Band bottom of a rhombohedral array of quantum dots with space group R3̄m

A particle in the infinite continuum has H = −∇²/(4π²) + V. The cell is spanned by two unit vectors 120° apart and a perpendicular one of length 2, with extra translations (2/3, 1/3, 1/3) and (1/3, 2/3, 2/3). With centres in fractional coordinates, V = −8 in balls of radius 0.16 centred at (0, 0, 0.35) and (0, 0, 0.65); and V = 0 elsewhere. Bound its least energy E₀.

Bounds are rounded outwards (lower ones down, upper ones up), and each term in a sum's upper bound is rounded up. Percentage widths come from the printed numbers.

The balls fill f = 6×(4π/3)×0.16³/(2×√3/2) ≈ 0.059435 of the cell. So ⟨V⟩ ≈ −0.4755, its variance is σ² ≈ 3.578, and −8 ≤ E₀ ≤ −0.47. Wave vectors are listed in the reciprocal basis, so exp(2πi G·r) is periodic for integers G = (h, j, l) with j + l − h divisible by 3, and |G|² = (4/3)[h² + hj + j² + 0.1875l²]. The ground state is periodic, and every wave but the constant has kinetic energy t = |G|² ≥ 19/12. Temple's bound fails, since 19/12 − 8 doesn't exceed ⟨V⟩. Capping all those t at 19/12 lowers H to 19/12 + V minus 19/12 times the projector on the constant. So E is a lower bound if 19/12 + V − E is positive, with harmonic mean at least 19/12. At E = −6.54 that mean is 1/(0.059435/(19/12 − 1.46) + 0.940565/(19/12 + 6.54)) ≈ 1.673.

The Fourier coefficients are V(G) = V f F S, where F = 3(sin x − x cos x)/x³ at x = 2π|G| × radius, and S is the mean of exp(−2πi G·r) over the centres. Let w sum |V(G)|² over a set of equivalent G, so that by Parseval the w total σ². Off the constant, H ≥ t − 8, so by the Schur complement any E below −77/12 with Σ w/(t − 8 − E) ≤ ⟨V⟩ − E is a lower bound. Try E = −6.49, with F and w calculated from unrounded values:

G | count | t | x | F | S | w | w/(t − 1.51) ≤
(1, 0, 1) | 6 | 19/12 | 1.26 | 0.849 | −0.588 | 0.3377 | 4.605
(0, 0, 3) | 2 | 2.25 | 1.51 | 0.790 | 0.951 | 0.2554 | 0.346
(0, 1, 2) | 6 | 7/3 | 1.54 | 0.783 | −0.309 | 0.0795 | 0.097
(1, 1, 0) | 6 | 4 | 2.01 | 0.650 | 1 | 0.5730 | 0.231
(1, 0, 4) | 6 | 16/3 | 2.32 | 0.555 | −0.809 | 0.2735 | 0.072
(0, 2, 1) | 6 | 67/12 | 2.38 | 0.538 | −0.588 | 0.136 | 0.034
(1, 1, 3) | 12 | 6.25 | 2.51 | 0.495 | 0.951 | 0.6020 | 0.128
(2, 0, 2) | 6 | 19/3 | 2.53 | 0.490 | −0.309 | 0.0311 | 0.007

The remaining 1.29, or 36% of σ², has t ≥ 91/12 and adds at most 0.213. The total, 5.733, is under ⟨V⟩ − E ≥ 6.014, so E₀ ≥ −6.49, which beats −6.54.

In real space, cut out a ball of radius 0.29 around each dot, with a free (Neumann) wall, which can only lower the energy. These don't overlap, and H ≥ 0 between them. At E = −3.31 the radial solution sin(qr)/r has q ≈ 13.607, no node, and u′/u ≈ −15.686 at r = 0.16. The outer solution, with decay rate 11.4313 and no slope at the wall, has the lower value −15.690 there. Joined, they make a positive u with Hu ≥ Eu, so E₀ ≥ −3.31, which is better than −6.49.

Now keep all waves below t = Λ, and write [g] for a function's matrix in them. Schur's bound subtracts ([V²] − [V]²)/(Λ − 8 − E) from [V]. Capping the kinetic energy at Λ replaces [V] by [1/(Λ + V − E)]⁻¹ − Λ + E, since a positive g is at least [1/g]⁻¹. Either way, E is a lower bound if t plus that matrix has no eigenvalue below E.

waves | Λ | Ritz (upper) | Schur | capped | width/(⟨V⟩ − E₀) | time
1 | 19/12 | −0.47 | −6.97 | −6.54 | 232% | 6 ms
15 | 4 | −1.06 | −6.67 | −4.89 | 147% | 7 ms
51 | 91/12 | −2.43 | −5.05 | −3.77 | 51% | 11 ms
155 | 16 | −2.99 | −3.42 | −3.28 | 11% | 31 ms
391 | 30.25 | −3.05 | −3.19 | −3.17 | 4.6% | 0.2 s
999 | 667/12 | −3.087 | −3.129 | −3.125 | 1.5% | 2.8 s

So −3.125 ≤ E₀ ≤ −3.087. The table's percentages take ⟨V⟩ − E₀ as 2.6115. From 155 waves on, the width falls about as Λ^−1.6. The Ritz state has kinetic energy 2.9, and 75% of its weight in the balls, which fill 5.9%.

Second-order perturbation theory has Σw/t ≈ 0.213 + 0.114 + 0.034 + 0.143 + 0.051 + 0.024 + 0.096 + 0.005, plus at most 0.171. Its energy, in [−1.33, −1.15], is provably too high.

At other strengths:

V scaled by | ⟨V⟩ | capped, one wave | E₀ from 391 waves
−1 | 0.48 | 0.07 | [0.180, 0.188]
0.25 | −0.12 | −0.69 | [−0.191, −0.187]
1 | −0.48 | −6.54 | [−3.17, −3.05]
4 | −1.90 | −30.52 | [−25.40, −24.80]